# Turning a rounded numerical certificate into a proof: one C–C σ bond and one lone pair of the molecule C=NCCC

The molecule C₄H₉N (SMILES C=NCCC, with its heavy atoms numbered from the left). Bond lengths in Å: C3–C4 1.53. We keep 4 electrons in 3 atom-centred combinations of RHF/6-31G orbitals, and freeze the other 36. They are 1 = sp(N), 2 = sp(C3→C4), 3 = sp(C4→C3).

H = Σ h_pq E_pq + ½ Σ (pq|rs) (E_pq E_rs − δ_qr E_ps), where E_pq = a†_p↑ a_q↑ + a†_p↓ a_q↓. It is defined by these rounded integrals, in units of 10 millihartree, with h_pq = h_qp and (pq|rs) = (qp|rs) = (rs|pq). Any others are zero.
h11 = −179, h22 = −154, h33 = −138, h12 = −2, h23 = −46
(11|11) = 75, (11|22) = 29, (11|33) = 23, (22|22) = 79, (22|33) = 48, (33|33) = 79
(23|23) = 1
(11|13) = 1, (22|12) = −1, (22|23) = 2, (33|13) = −1, (33|23) = 2

Proved bounds are rounded outwards, and the gaps between them come from the printed numbers. Means, estimates and other approximate numbers below are rounded one at a time, so a list of them can miss its exact total in the last digit, and one that shows as zero may just be small.

Let E be the lowest energy of 4 electrons with total spin 0. A numerical solver can find a sum of squares that nearly equals H − L, but its output is inexact, so it proves nothing as it stands. The aim is to repair it while giving up as little of L as possible. We keep very few digits here, so that the cost of each step shows.

## A trial state

H is small enough to diagonalize numerically, so we use the ground state and its energy to choose a short trial state, allowing up to nine configurations and 30 determinants in all. For an upper bound, mix these configurations, where |2↑↓⟩ means a†_1↑ a†_1↓ a†_2↑ a†_3↓ acting on the vacuum, and so on:
φ1 = |2↑↓⟩ − |2↓↑⟩
φ2 = |220⟩
φ3 = |202⟩
φ4 = |↑2↓⟩ − |↓2↑⟩
φ5 = |↑↓2⟩ − |↓↑2⟩
The determinant |2↑↓⟩ has the energy −2·179 − 154 − 138 + 75 + 2·29 + 2·23 + 48 = −423. By the Slater–Condon rules, the lower triangle of ⟨φi|H + 423|φj⟩ is
φ1: 2
φ2: −88, 27
φ3: −88, 1, 35
φ4: 6, 2, 0, 106
φ5: 0, 0, −4, 84, 126
Take ψ = 50 φ1 + 44 φ2 + 40 φ3 − 2 φ4 + φ5. Then ⟨ψ|H + 423|ψ⟩ = −624066 and ⟨ψ|ψ⟩ = 8546, so E ≤ −423 − 624066/8546 ≤ −496.02.

## The solver's answer

Let e_pqrs = E_pq E_rs − δ_qr E_ps, n_p = E_pp and T_pq = E_pq + E_qp, with numbers in place of subscripts, as in e1123, let N count the electrons, and let S² be the square of their total spin. P_pp = a_p↓ a_p↑ and P_pq = a_q↓ a_p↑ + a_p↓ a_q↑ remove singlet pairs. R_pq = (√2 a_q↑ a_p↑, a_q↓ a_p↑ + a_q↑ a_p↓, √2 a_q↓ a_p↓) removes a triplet pair. Products of vectors are summed over their components. We give the solver a small penalty, refined over three runs, that favours using fewer operators. Here we let the solver use only the P and R and their adjoints. The solver says that H − L ≈ Σ G_XY X†Y + Z, with L = −496.03, where
Z = (N − 4)(−64.4 + 37.6 n1 − 8.9 n2 − 15.3 n3 + 0.4 T12 + 1.1 T13 − 0.1 T23) + 0.4 S²
vanishes on the states in question. G should be positive semidefinite, which would make the first part a sum of squares. It has these blocks, shown by their lower triangles.

Block 1:
P22: 20.2
P33: 24.8, 30.4
P13: −0.4, −0.5, 0
P23: −18.8, −23.1, 0.3, 17.5

Block 2:
R12: 0
R13: 0, 0.1
R23: 0.2, −1.2, 29

Block 3:
P11†: 0.4
P22†: 0, 77.3
P33†: 0, −23.8, 79.9
P12†: −0.4, −1.4, 0, 0.5
P13†: −0.1, 0.4, −1.7, 0, 0.7
P23†: 0, 20.9, 25.2, −0.6, −0.5, 19.4

Block 4:
R12†: 0
R13†: 0.1, 0.2
R23†: 0.3, 1, 6.5

## What is wrong with it

First, the identity isn't exact. To find the error ε = H − L − Z − Σ G X†Y, put everything in normal order, using
P_pr†P_qs = e_pqrs + e_psrq, halved for each P with two equal indices
R_pr†R_qs = e_pqrs − e_psrq
The adjoints of P and R give the same two-electron terms, along with one-electron terms and constants from their commutators. An operator and its adjoint have the same mean in a real state, so we count them together. For example, here are a few coefficients in H, less those in Z and in each block that has them:
e1133: 23 − 22.1 − 0.1 − 0.7 − 0.2 = −0.1
e1223: −0.4 + 1.2 − 0.6 = 0.2
e1333: −2 − 2.2 + 1 + 3.4 = 0.2
e2222: 39.5 + 9.2 − 10.1 − 38.65 = −0.05
e3333: 39.5 + 15.6 − 15.2 − 39.95 = −0.05
Altogether,
ε = −0.57 + 0.1 E11 − 0.2 E12 + 0.1 E22 + 0.2 E23 + 0.3 E33 − 0.1 e1133 − 0.1 e1221 + 0.2 e1223 + 0.2 e1231 + 0.2 e1333 − 0.05 e2222 − 0.05 e3333

Second, an optimal G has eigenvalues at zero, and rounding pushes some of them below it. The blocks' lowest eigenvalues, rounded down and checked exactly, are −0.086, −0.003, −0.04 and −0.046.

## The crudest repair

The mean of each E is at most 2 in size, and that of each e at most 4. Adding up the sizes of the coefficients gives ε ≥ −0.57 − 2·0.9 − 4·0.9 = −5.97. A block whose lowest eigenvalue is −η is at least −η Σ X†X, and each X†X is at most its largest eigenvalue:
block 1: Σ X†X ≤ 1 + 1 + 2 + 2 = 6
block 2: Σ X†X ≤ 6 + 6 + 6 = 18
block 3: Σ X†X ≤ 1 + 1 + 1 + 2 + 2 + 2 = 9
block 4: Σ X†X ≤ 6 + 6 + 6 = 18
So E ≥ −496.03 − 5.97 − 6·0.086 − 18·0.003 − 9·0.04 − 18·0.046 = −503.758.

## Using the number of pairs

That allows every term of ε to be as bad as the limits of 2 and 4 permit, all at once, although its mean in ψ is only about −0.11. A better way is to treat ε like a Hamiltonian. For a fixed number of particles it is a constant plus a sum over pairs, with its one-particle part shared among each particle's partners. So it is at least that constant, plus the number of singlet pairs times the lowest singlet eigenvalue of that two-particle matrix, and the same for triplets. Here the electrons form 3 singlet and 3 triplet pairs, and the 2 holes 1 and 0. With the eigenvalues rounded down,
by electrons, ε ≥ −0.57 − 3·0.219 + 3·0.004 = −1.215
by holes, ε ≥ 0.03 − 0.439 = −0.409

The same method applies to the sum of the terms −η Σ X†X, whose mean in ψ is about −0.30. By electrons, it is at least −1.188 + 3·0.012 + 3·0.166 = −0.654. By holes, it is at least −0.57 + 0.128 = −0.442. So E ≥ −496.03 − 0.409 − 0.442 = −496.881.

## Letting the pair blocks absorb the errors

An error only matters in the directions where G is nearly zero. Elsewhere G can absorb it for nothing. The blocks of P and R are themselves a two-particle matrix for electrons, and those of their adjoints are one for holes. So add ε, and the terms −η Σ X†X of all the other blocks, to one of these before taking its lowest eigenvalues.
With blocks 1 and 2, by electrons, the sum is at least −1.758 + 3·0.009 + 3·0.27 = −0.921.
With blocks 3 and 4, by holes, the sum is at least −0.54 + 0.131 = −0.409.
So E ≥ −496.03 − 0.409 = −496.439.
We try the remaining repairs only by holes.

## Raising only the cheap diagonal entries

Adding η to every diagonal entry of a block costs η times the mean of Σ X†X. It may be cheaper to raise only the entries that its negative directions need, and among those to prefer an X†X with a small mean in ψ.
In block 1 the means are about 0.23, 0.19, 0.96 and 1.17. Adding 0.11 for P33, 0.1 for P13 and 0.08 for P23 makes it positive.
In block 2 the means are about 3.12, 2.88 and 0.00. Adding 0.01 for R12 makes it positive.
With these in place of the terms in η, the sum by holes is at least −0.5 + 0.086 = −0.414. So E ≥ −496.03 − 0.414 = −496.444.

## Writing out the squares instead

Another way to make a block positive is to write it as explicit squares. Complete the square on its largest diagonal entry, round the coefficients, and repeat until only rounding errors are left. Squares are positive however they are rounded, and what is left of the block joins ε.
block 1: 30.4|P33 + 0.82 P22 − 0.02 P13 − 0.76 P23|²
block 2: 29|R23 + 0.01 R12 − 0.04 R13|²
With no terms in η, the sum by holes is then at least −0.04916 − 0.3 = −0.34916. So E ≥ −496.03 − 0.34916 = −496.37916.

## What each repair costs

| repair | loss from L, in millihartree |
| --- | --- |
| adding up the sizes | 77.3 |
| counting pairs | 8.51 |
| absorbing the errors | 4.09 |
| raising only the cheap entries | 4.14 |
| writing out the squares | 3.49 |

## Result

So, rounding outwards, −496.38 ≤ E ≤ −496.02 is proved for this Hamiltonian. The window is 0.36 wide (about 3.6 millihartree). Diagonalizing in floating point gives E ≈ −496.03, which isn't part of the proof.

# The same method for one C–C σ bond and one lone pair of the molecule C=NCCC with its C3–C4 bond stretched to 1.75 Å

The molecule C₄H₉N (SMILES C=NCCC, with its heavy atoms numbered from the left), with its C3–C4 bond stretched from 1.53 to 1.75 Å. We keep 4 electrons in 3 atom-centred combinations of RHF/6-31G orbitals, and freeze the other 36. They are 1 = sp(N), 2 = sp(C3→C4), 3 = sp(C4→C3).

H = Σ h_pq E_pq + ½ Σ (pq|rs) (E_pq E_rs − δ_qr E_ps), where E_pq = a†_p↑ a_q↑ + a†_p↓ a_q↓. It is defined by these rounded integrals, in units of 10 millihartree, with h_pq = h_qp and (pq|rs) = (qp|rs) = (rs|pq). Any others are zero.
h11 = −177, h22 = −147, h33 = −128, h12 = −2, h13 = −1, h23 = −32
(11|11) = 75, (11|22) = 29, (11|33) = 22, (22|22) = 74, (22|33) = 43, (33|33) = 73
(23|23) = 1
(22|12) = −1, (22|23) = 1

Let E be the lowest energy of 4 electrons with total spin 0.

## A trial state

H is small enough to diagonalize numerically, so we use the ground state and its energy to choose a short trial state, allowing up to nine configurations and 30 determinants in all. For an upper bound, mix these configurations, where |2↑↓⟩ means a†_1↑ a†_1↓ a†_2↑ a†_3↓ acting on the vacuum, and so on:
φ1 = |2↑↓⟩ − |2↓↑⟩
φ2 = |220⟩
φ3 = |202⟩
The determinant |2↑↓⟩ has the energy −2·177 − 147 − 128 + 75 + 2·29 + 2·22 + 43 = −409. By the Slater–Condon rules, the lower triangle of ⟨φi|H + 409|φj⟩ is
φ1: 2
φ2: −62, 26
φ3: −64, 1, 35
Take ψ = 50 φ1 + 41 φ2 + 38 φ3. Then ⟨ψ|H + 409|ψ⟩ = −395038 and ⟨ψ|ψ⟩ = 8125, so E ≤ −409 − 395038/8125 ≤ −457.62.

## The solver's answer

Here we let the solver use only the P and R and their adjoints. The solver says that H − L ≈ Σ G_XY X†Y + Z, with L = −457.66, where
Z = (N − 4)(−72.5 + 28 n1 + 0.5 n2 − 6.4 n3 + 0.6 T12 − 0.2 T13) − 0.3 S²
vanishes on the states in question. G should be positive semidefinite, which would make the first part a sum of squares. It has these blocks, shown by their lower triangles.

Block 1:
P22: 20.8
P33: 13.3, 31.6
P12: −0.7, −0.2, 0
P13: 0.4, 0.1, 0, 0
P23: −13.6, −17.4, 0.4, −0.2, 12.1

Block 2:
R12: 0
R13: 0, 0
R23: 0.4, −0.9, 21.6

Block 3:
P11†: 18.7
P22†: 0, 51.8
P33†: 0, −12.3, 53.8
P12†: −0.6, −0.9, 0.2, 0
P13†: 0.2, −0.4, 0.1, 0, 0
P23†: 0, 14.5, 17.4, −0.3, −0.1, 12.6

Block 4:
R12†: 0.3
R13†: 0, 0.2
R23†: −0.5, 0.6, 2.4

## What is wrong with it

First, the identity isn't exact.
For example, here are a few coefficients in H, less those in Z and in each block that has them:
e1111: 37.5 − 28.225 − 9.35 = −0.075
e1133: 22 − 21.75 − 0.2 = 0.05
e2222: 37 − 0.725 − 10.4 − 25.9 = −0.025
e2233: 43 + 5.75 − 12.1 − 21.6 − 12.6 − 2.4 = 0.05
e3333: 36.5 + 6.175 − 15.8 − 26.9 = −0.025
Altogether,
ε = 0.76 − 0.075 E11 − 0.2 E13 − 0.275 E22 − 0.2 E23 − 0.275 E33 − 0.075 e1111 + 0.05 e1122 + 0.05 e1133 − 0.1 e1331 − 0.025 e2222 + 0.2 e2223 + 0.05 e2233 − 0.025 e3333

Second, an optimal G has eigenvalues at zero, and rounding pushes some of them below it. The blocks' lowest eigenvalues, rounded down and checked exactly, are −0.077, −0.045, −0.059 and −0.02.

## The crudest repair

Adding up the sizes of the coefficients gives ε ≥ 0.76 − 2·1.025 − 4·0.575 = −3.59. A block whose lowest eigenvalue is −η is at least −η Σ X†X, and each X†X is at most its largest eigenvalue:
block 1: Σ X†X ≤ 1 + 1 + 2 + 2 + 2 = 8
block 2: Σ X†X ≤ 6 + 6 + 6 = 18
block 3: Σ X†X ≤ 1 + 1 + 1 + 2 + 2 + 2 = 9
block 4: Σ X†X ≤ 6 + 6 + 6 = 18
So E ≥ −457.66 − 3.59 − 8·0.077 − 18·0.045 − 9·0.059 − 18·0.02 = −463.567.

## Using the number of pairs

That allows every term of ε to be as bad as the limits of 2 and 4 permit, all at once, although its mean in ψ is only about 0.13. A better way is to treat ε like a Hamiltonian. Here the electrons form 3 singlet and 3 triplet pairs, and the 2 holes 1 and 0. With the eigenvalues rounded down,
by electrons, ε ≥ 0.76 − 3·0.306 − 3·0.149 = −0.605
by holes, ε ≥ 0.06 − 0.386 = −0.326

The same method applies to the sum of the terms −η Σ X†X, whose mean in ψ is about −0.64. By electrons, it is at least −0.891 − 3·0.074 + 3·0.068 = −0.909. By holes, it is at least −1.426 + 0.653 = −0.773. So E ≥ −457.66 − 0.326 − 0.773 = −458.759.

## Letting the pair blocks absorb the errors

The blocks of P and R are themselves a two-particle matrix for electrons, and those of their adjoints are one for holes. So add ε, and the terms −η Σ X†X of all the other blocks, to one of these before taking its lowest eigenvalues.
With blocks 1 and 2, by electrons, the sum is at least −0.131 − 3·0.15 + 3·0.075 = −0.356.
With blocks 3 and 4, by holes, the sum is at least −1.366 + 0.646 = −0.72.
So E ≥ −457.66 − 0.356 = −458.016.
We try the remaining repairs only by electrons.

## Raising only the cheap diagonal entries

In block 3 the means are about 0.00, 0.18, 0.21, 0.00, 0.00 and 1.23. Adding 0.17 for P12†, 0.04 for P13† and 0.02 for P23† makes it positive.
In block 4 the means are about 0.00, 0.00 and 0.00. Adding 0.03 for R13† makes it positive.
With these in place of the terms in η, the sum by electrons is at least 0.12 − 3·0.304 + 3·0.048 = −0.648. So E ≥ −457.66 − 0.648 = −458.308.

## Writing out the squares instead

block 3: 53.8|P33† − 0.23 P22† + 0.32 P23†|² + 49|P22† − 0.02 P12† − 0.01 P13† + 0.38 P23†|² + 18.7|P11† − 0.03 P12† + 0.01 P13†|²
block 4: 2.4|R23† − 0.21 R12† + 0.25 R13†|² + 0.19|R12† + 0.65 R13†|²
With no terms in η, the sum by electrons is then at least 0.50145 − 3·0.481 − 3·0.038 = −1.05555. So E ≥ −457.66 − 1.05555 = −458.71555.

## What each repair costs

| repair | loss from L, in millihartree |
| --- | --- |
| adding up the sizes | 59.1 |
| counting pairs | 11.0 |
| absorbing the errors | 3.56 |
| raising only the cheap entries | 6.48 |
| writing out the squares | 10.6 |

## Result

So, rounding outwards, −458.02 ≤ E ≤ −457.62 is proved for this Hamiltonian. The window is 0.40 wide (about 4.0 millihartree). Diagonalizing in floating point gives E ≈ −457.66, which isn't part of the proof.

# The same method for one C–C σ bond and one lone pair of the molecule C=NCCC with its C3–C4 bond stretched to 2.85 Å

The molecule C₄H₉N (SMILES C=NCCC, with its heavy atoms numbered from the left), with its C3–C4 bond stretched from 1.53 to 2.85 Å. We keep 4 electrons in 3 atom-centred combinations of RHF/6-31G orbitals, and freeze the other 36. They are 1 = sp(N), 2 = sp(C3→C4), 3 = sp(C4→C3).

H = Σ h_pq E_pq + ½ Σ (pq|rs) (E_pq E_rs − δ_qr E_ps), where E_pq = a†_p↑ a_q↑ + a†_p↓ a_q↓. It is defined by these rounded integrals, in units of 10 millihartree, with h_pq = h_qp and (pq|rs) = (qp|rs) = (rs|pq). Any others are zero.
h11 = −171, h22 = −124, h33 = −95, h12 = −2, h23 = −8
(11|11) = 75, (11|22) = 28, (11|33) = 17, (22|22) = 59, (22|33) = 26, (33|33) = 58
(23|23) = 1
(22|23) = −1, (33|23) = −1

Let E be the lowest energy of 4 electrons with total spin 0.

## A trial state

H is small enough to diagonalize numerically, so we use the ground state and its energy to choose a short trial state, allowing up to nine configurations and 30 determinants in all. For an upper bound, mix these configurations, where |2↑↓⟩ means a†_1↑ a†_1↓ a†_2↑ a†_3↓ acting on the vacuum, and so on:
φ1 = |2↑↓⟩ − |2↓↑⟩
φ2 = |220⟩
φ3 = |202⟩
φ4 = |↑2↓⟩ − |↓2↑⟩
The determinant |2↑↓⟩ has the energy −2·171 − 124 − 95 + 75 + 2·28 + 2·17 + 26 = −370. By the Slater–Condon rules, the lower triangle of ⟨φi|H + 370|φj⟩ is
φ1: 2
φ2: −18, 26
φ3: −18, 1, 39
φ4: 4, 0, 0, 78
Take ψ = 50 φ1 + 26 φ2 + 19 φ3 − 2 φ4. Then ⟨ψ|H + 370|ψ⟩ = −43845 and ⟨ψ|ψ⟩ = 6045, so E ≤ −370 − 43845/6045 ≤ −377.25.

## The solver's answer

Here we let the solver use only the P and R and their adjoints. The solver says that H − L ≈ Σ G_XY X†Y + Z, with L = −377.27, where
Z = (N − 4)(−63.2 + 9.5 n1 + 11.5 n2 + 1.4 n3 + 0.2 T12 − 0.6 T13 + 0.4 T23) − 4 S²
vanishes on the states in question. G should be positive semidefinite, which would make the first part a sum of squares. It has these blocks, shown by their lower triangles.

Block 1:
P11: 0
P22: 0.1, 22.7
P33: 0, −6.4, 38.7
P12: 0, −1.1, 0.3, 0
P13: 0, 0.2, 0.4, 0, 0
P23: 0, −4.8, −5.6, 0.2, −0.1, 2.3

Block 2:
R13: 0
R23: −0.3, 7

Block 3:
P11†: 50.2
P22†: −0.1, 7.4
P33†: 0, 7.4, 10.5
P12†: −0.2, 0.9, −0.3, 0.5
P13†: 0.6, −0.2, 0.3, −0.2, 0.1
P23†: 0, 3.4, 4.2, 0.1, 0, 1.8

Block 4:
R12†: 4.5
R13†: −0.2, 4
R23†: −0.3, 0.2, 0

## What is wrong with it

First, the identity isn't exact.
For example, here are a few coefficients in H, less those in Z and in each block that has them:
e1111: 37.5 − 12.5 − 25.1 = −0.1
e1331: −4 − 0.1 + 4 = −0.1
e1333: 1.2 − 0.8 − 0.6 = −0.2
e2222: 29.5 − 14.5 − 11.35 − 3.7 = −0.05
e2332: 1 − 4 − 2.3 + 7 − 1.8 = −0.1
Altogether,
ε = 0.57 − 0.2 E12 + 0.2 E13 − 0.1 E22 − 0.2 E33 − 0.1 e1111 − 0.1 e1331 − 0.2 e1333 − 0.05 e2222 − 0.1 e2332

Second, an optimal G has eigenvalues at zero, and rounding pushes some of them below it. The blocks' lowest eigenvalues, rounded down and checked exactly, are −0.085, −0.013, −0.055 and −0.029.

## The crudest repair

Adding up the sizes of the coefficients gives ε ≥ 0.57 − 2·0.7 − 4·0.55 = −3.03. A block whose lowest eigenvalue is −η is at least −η Σ X†X, and each X†X is at most its largest eigenvalue:
block 1: Σ X†X ≤ 1 + 1 + 1 + 2 + 2 + 2 = 9
block 2: Σ X†X ≤ 6 + 6 = 12
block 3: Σ X†X ≤ 1 + 1 + 1 + 2 + 2 + 2 = 9
block 4: Σ X†X ≤ 6 + 6 + 6 = 18
So E ≥ −377.27 − 3.03 − 9·0.085 − 12·0.013 − 9·0.055 − 18·0.029 = −382.238.

## Using the number of pairs

That allows every term of ε to be as bad as the limits of 2 and 4 permit, all at once, although its mean in ψ is only about 0.07. A better way is to treat ε like a Hamiltonian. Here the electrons form 3 singlet and 3 triplet pairs, and the 2 holes 1 and 0. With the eigenvalues rounded down,
by electrons, ε ≥ 0.57 − 3·0.28 − 3·0.058 = −0.444
by holes, ε ≥ 0.07 − 0.174 = −0.104

The same method applies to the sum of the terms −η Σ X†X, whose mean in ψ is about −0.55. By electrons, it is at least −1.017 − 3·0.054 + 3·0.142 = −0.753. By holes, it is at least −0.921 + 0.308 = −0.613. So E ≥ −377.27 − 0.104 − 0.613 = −377.987.

## Letting the pair blocks absorb the errors

The blocks of P and R are themselves a two-particle matrix for electrons, and those of their adjoints are one for holes. So add ε, and the terms −η Σ X†X of all the other blocks, to one of these before taking its lowest eigenvalues.
With blocks 1 and 2, by electrons, the sum is at least −0.447 − 3·0.133 + 3·0.134 = −0.444.
With blocks 3 and 4, by holes, the sum is at least −0.851 + 0.399 = −0.452.
So E ≥ −377.27 − 0.444 = −377.714.
We try the remaining repairs only by electrons.

## Raising only the cheap diagonal entries

In block 3 the means are about 0.00, 0.06, 0.11, 0.00, 0.00 and 1.65. Adding 0.1 for P12† and 0.06 for P13† makes it positive.
In block 4 the means are about 0.00, 0.00 and 0.00. Adding 0.03 for R23† makes it positive.
With these in place of the terms in η, the sum by electrons is at least 0.07 − 3·0.262 + 3·0.083 = −0.467. So E ≥ −377.27 − 0.467 = −377.737.

## Writing out the squares instead

block 3: 50.2|P11† + 0.01 P13†|² + 10.5|P33† + 0.7 P22† − 0.03 P12† + 0.03 P13† + 0.4 P23†|² + 2.26|P22† + 0.5 P12† − 0.19 P13† + 0.2 P23†|²
block 4: 4.5|R12† − 0.04 R13† − 0.07 R23†|² + 3.99|R13† + 0.05 R23†|²
With no terms in η, the sum by electrons is then at least 0.307838 − 3·0.468 + 3·0.013 = −1.057162. So E ≥ −377.27 − 1.057162 = −378.327162.

## What each repair costs

| repair | loss from L, in millihartree |
| --- | --- |
| adding up the sizes | 49.7 |
| counting pairs | 7.17 |
| absorbing the errors | 4.44 |
| raising only the cheap entries | 4.67 |
| writing out the squares | 10.6 |

## Result

So, rounding outwards, −377.72 ≤ E ≤ −377.25 is proved for this Hamiltonian. The window is 0.47 wide (about 4.7 millihartree). Diagonalizing in floating point gives E ≈ −377.27, which isn't part of the proof.

# The same method for one Be–H σ bond and one empty orbital of beryllium dihydride

Beryllium dihydride (BeH₂, SMILES [BeH2]). Bond lengths in Å: Be–H3 1.28. We keep 2 electrons in 3 localized RHF/cc-pVDZ orbitals, and freeze the other 4. Filled in the mean field: 1 = σ(Be–H3). Empty: 2 = p(Be), 3 = σ*(Be–H3).

H = Σ h_pq E_pq + ½ Σ (pq|rs) (E_pq E_rs − δ_qr E_ps), where E_pq = a†_p↑ a_q↑ + a†_p↓ a_q↓. It is defined by these rounded integrals, in units of 5 millihartree, with h_pq = h_qp and (pq|rs) = (qp|rs) = (rs|pq). Any others are zero.
h11 = −211, h22 = −102, h33 = −59, h13 = 21
(11|11) = 115, (11|22) = 66, (11|33) = 106, (22|22) = 73, (22|33) = 66, (33|33) = 106
(12|12) = 6, (13|13) = 25, (23|23) = 6
(11|13) = −21, (22|13) = 6, (33|13) = −23
(12|23) = 5

Let E be the lowest energy of 2 electrons with total spin 0.

## A trial state

H is small enough to diagonalize numerically, so we use the ground state and its energy to choose a short trial state, allowing up to nine configurations and 30 determinants in all. For an upper bound, mix these configurations, where |200⟩ means a†_1↑ a†_1↓ acting on the vacuum, and so on:
φ1 = |200⟩
φ2 = |002⟩
φ3 = |020⟩
The determinant |200⟩ has the energy −2·211 + 115 = −307. By the Slater–Condon rules, the lower triangle of ⟨φi|H + 307|φj⟩ is
φ1: 0
φ2: 25, 295
φ3: 6, 6, 176
Take ψ = 50 φ1 − 4 φ2 − 2 φ3. Then ⟨ψ|H + 307|ψ⟩ = −5680 and ⟨ψ|ψ⟩ = 2520, so E ≤ −307 − 5680/2520 ≤ −309.25.

## The solver's answer

Here we let the solver use only the P and R and their adjoints. The solver says that H − L ≈ Σ G_XY X†Y + Z, with L = −309.28, where
Z = (N − 2)(−65.8 − 18.7 n1 + 47.5 n2 + 2.4 n3 − 6.7 T13) + 15.2 S²
vanishes on the states in question. G should be positive semidefinite, which would make the first part a sum of squares. It has these blocks, shown by their lower triangles.

Block 1:
P11: 0.9
P22: 0.5, 0.7
P33: 10.4, 5.5, 122.8
P13: −1.1, 5.4, −15.2, 84

Block 2:
P12: 33
P23: 8.8, 22.5

Block 3:
R12: 11.8
R23: −3.8, 1.2

Block 4:
R13: 44.8

Block 5:
P11†: 174.3
P22†: 5.5, 0.2
P33†: 14.6, 0.5, 1.2
P13†: −13.2, −0.4, −1.1, 1

## What is wrong with it

First, the identity isn't exact.
For example, here are a few coefficients in H, less those in Z and in each block that has them:
e1133: 106 + 23.9 − 84 − 44.8 − 1 = 0.1
e1322: 12 + 13.4 − 17.6 − 7.6 = 0.2
e2222: 36.5 − 36.1 − 0.35 − 0.1 = −0.05
e2332: 6 + 15.2 − 22.5 + 1.2 = −0.1
Altogether,
ε = −0.02 + 0.1 E22 + 0.1 e1133 + 0.2 e1322 − 0.05 e2222 − 0.1 e2332

Second, an optimal G has eigenvalues at zero, and rounding pushes some of them below it. The blocks' lowest eigenvalues, rounded down and checked exactly, are −0.011, 17.502, −0.022, 44.8 and −0.045.

## The crudest repair

Adding up the sizes of the coefficients gives ε ≥ −0.02 − 2·0.1 − 4·0.45 = −2.02. A block whose lowest eigenvalue is −η is at least −η Σ X†X, and each X†X is at most its largest eigenvalue:
block 1: Σ X†X ≤ 1 + 1 + 1 + 2 = 5
block 3: Σ X†X ≤ 6 + 6 = 12
block 5: Σ X†X ≤ 1 + 1 + 1 + 2 = 5
So E ≥ −309.28 − 2.02 − 5·0.011 − 12·0.022 − 5·0.045 = −311.844.

## Using the number of pairs

That allows every term of ε to be as bad as the limits of 2 and 4 permit, all at once, although its mean in ψ is only about −0.02. A better way is to treat ε like a Hamiltonian. Here the electrons form 1 singlet and 0 triplet pairs, and the 4 holes 3 and 3. With the eigenvalues rounded down,
by electrons, ε ≥ −0.02 − 0.062 = −0.082
by holes, ε ≥ 0.68 − 3·0.267 − 3·0.114 = −0.463

The same method applies to the sum of the terms −η Σ X†X, whose mean in ψ is about −0.10. By electrons, it is at least −0.225 + 0.034 = −0.191. By holes, it is at least −0.319 − 3·0.054 + 3·0.033 = −0.382. So E ≥ −309.28 − 0.082 − 0.191 = −309.553.

## Letting the pair blocks absorb the errors

The blocks of P and R are themselves a two-particle matrix for electrons, and those of their adjoints are one for holes. So add ε, and the terms −η Σ X†X of all the other blocks, to one of these before taking its lowest eigenvalues.
With blocks 1, 2, 3 and 4, by electrons, the sum is at least −0.245 + 0.13 = −0.115.
With block 5, by holes, the sum is at least 0.361 − 3·0.226 − 3·0.081 = −0.56.
So E ≥ −309.28 − 0.115 = −309.395.
We try the remaining repairs only by electrons.

## Raising only the cheap diagonal entries

In block 5 the means are about 0.01, 1.00, 0.99 and 0.00. Adding 0.02 for P22†, 0.07 for P33† and 0.03 for P13† makes it positive.
With these in place of the terms in η, the sum by electrons is at least −0.17 + 0.071 = −0.099. So E ≥ −309.28 − 0.099 = −309.379.

## Writing out the squares instead

block 5: 174|P11† + 0.03 P22† + 0.08 P33† − 0.08 P13†|²
With no terms in η, the sum by electrons is then at least 0.1826 − 0.339 = −0.1564. So E ≥ −309.28 − 0.1564 = −309.4364.

## What each repair costs

| repair | loss from L, in millihartree |
| --- | --- |
| adding up the sizes | 12.8 |
| counting pairs | 1.37 |
| absorbing the errors | 0.575 |
| raising only the cheap entries | 0.495 |
| writing out the squares | 0.782 |

## Result

So, rounding outwards, −309.38 ≤ E ≤ −309.25 is proved for this Hamiltonian. The window is 0.13 wide (about 0.65 millihartree). Diagonalizing in floating point gives E ≈ −309.27, which isn't part of the proof.